Proving the ground-state spin of a seven-site cluster with 11 bonds as a site energy varies

The seven sites have one orbital each, and the 11 bonds are 1–2–3–4, 6–7, 1–4, 1–5, 2–4, 2–5, 3–5, 3–6 and 3–7. The Hamiltonian is H = −Σ tᵢⱼhᵢⱼ + U Σ nᵢ↑nᵢ↓, where hᵢⱼ = Σσ (c†ᵢσ cⱼσ + h.c.) hops along a bond. The hopping tᵢⱼ is −0.5 on 1–4 and 1–5, and −1 on the other bonds, with U = 4.

Let H(λ) be this Hamiltonian with the energy of sites 4 and 5 lowered by λ. E(S) is the finite model's lowest energy with eight electrons and total spin S. Which spin is lowest at each point of 1.5 ≤ λ ≤ 6?

Lower bounds are rounded down, intervals where the spin is proved are rounded inwards, and those that contain a crossing outwards. Percentages come from the printed intervals.

Values on a grid prove nothing in between, but each E is a minimum of functions linear in λ, and so is concave. It therefore lies above the chord through any two lower bounds, between their points, and below the straight line ⟨H(λ)⟩ of any one trial state, whose slope is that state's occupation of the shifted sites, with a minus sign. The lower bounds below come from verified Cholesky factorizations (the numbers of multiplets are 490 for S = 0 and 588 for S = 1; 2.2 s in all), and the lines from the lowest state at each point, rounded upwards.

λ | E(0) ≥ | line above E(0) | E(1) ≥ | line above E(1) | other spins ≥
1.5 | −5.5597 | −1.8853 − 2.4494λ | −5.5789 | −1.9235 − 2.4368λ | −4.4006
2 | −6.8017 | −1.7655 − 2.518λ | −6.8159 | −1.7952 − 2.5103λ | −5.6752
2.1 | −7.0542 | −1.7385 − 2.5312λ | −7.0676 | −1.7666 − 2.5242λ | −5.9341
2.2 | −7.3512 | −0.2819 − 3.2132λ | −7.3207 | −1.7372 − 2.5379λ | −6.1942
2.5 | −8.3254 | −0.1251 − 3.28λ | −8.2155 | 0.2266 − 3.3767λ | −6.9817
3 | −9.9905 | 0.1428 − 3.3777λ | −9.9243 | 0.448 − 3.4573λ | −8.6240
3.8 | −12.7470 | 0.5878 − 3.5091λ | −12.7366 | 0.8289 − 3.5698λ | −11.4162
4 | −13.4518 | 0.6996 − 3.5378λ | −13.4531 | 0.9255 − 3.5946λ | −12.1286
4.5 | −15.2373 | 0.9747 − 3.6026λ | −15.2648 | 1.1633 − 3.6506λ | −13.9317
6 | −20.7568 | 1.7122 − 3.7448λ | −20.8407 | 1.8012 − 3.7736λ | −19.4958

The lines above E(1) from λ = 4.5 and 6 meet at λ ≈ 5.18618, at a height of −17.7694. The nearest rival chord, under E(0), is at −17.7622 there and clears both ends too, so S = 1 on that whole interval. Between λ = 2.1 and 2.2, the chord under E(0) minus the line −1.7666 − 2.5242λ above E(1) goes from 0.01322 to −0.03136, which gives S = 1 from 2.1 up to 2.129. Between λ = 2.2 and 2.1, the chord under E(1) minus the line −0.2819 − 3.2132λ above E(0) goes from 0.03024 to −0.03798, which gives S = 0 from 2.2 down to 2.156. The points were chosen one at a time, each near the middle of a long stretch that was still open. Using every interval's chords and the lines from its two ends, they decide this much:

point added | proved | share of the range left open
1.5 and 6 | S = 1 on (1.5, 1.52) and (5.79, 6) | 95%
4 | S = 1 on (1.5, 1.52), (4, 4.01) and (5.31, 6) | 84%
3 | S = 1 on (1.5, 1.53), (4, 4.01) and (5.31, 6); S = 0 on (2.87, 3.43) | 71%
2 | S = 1 on (1.5, 2.02), (4, 4.01) and (5.31, 6); S = 0 on (2.76, 3.43) | 58%
4.5 | S = 1 on (1.5, 2.02) and (4, 6); S = 0 on (2.76, 3.43) | 29%
2.5 | S = 1 on (1.5, 2.02) and (4, 6); S = 0 on (2.28, 3.43) | 18%
3.8 | S = 1 on (1.5, 2.02) and (3.99, 6); S = 0 on (2.28, 3.96) | 6.4%
2.2 | S = 1 on (1.5, 2.059) and (3.985, 6); S = 0 on (2.157, 3.966) | 2.6%
2.1 | S = 1 on (1.5, 2.129) and (3.985, 6); S = 0 on (2.156, 3.966) | 1.0%

The triplet and the singlet cross somewhere in 2.129 ≤ λ ≤ 2.156. At λ = 2.1 their lines' slopes are −2.5242 and −2.5312, so raising λ favours the singlet. The singlet and the triplet cross somewhere in 3.966 ≤ λ ≤ 3.985. At λ = 4 their lines' slopes are −3.5378 and −3.5946, so raising λ favours the triplet.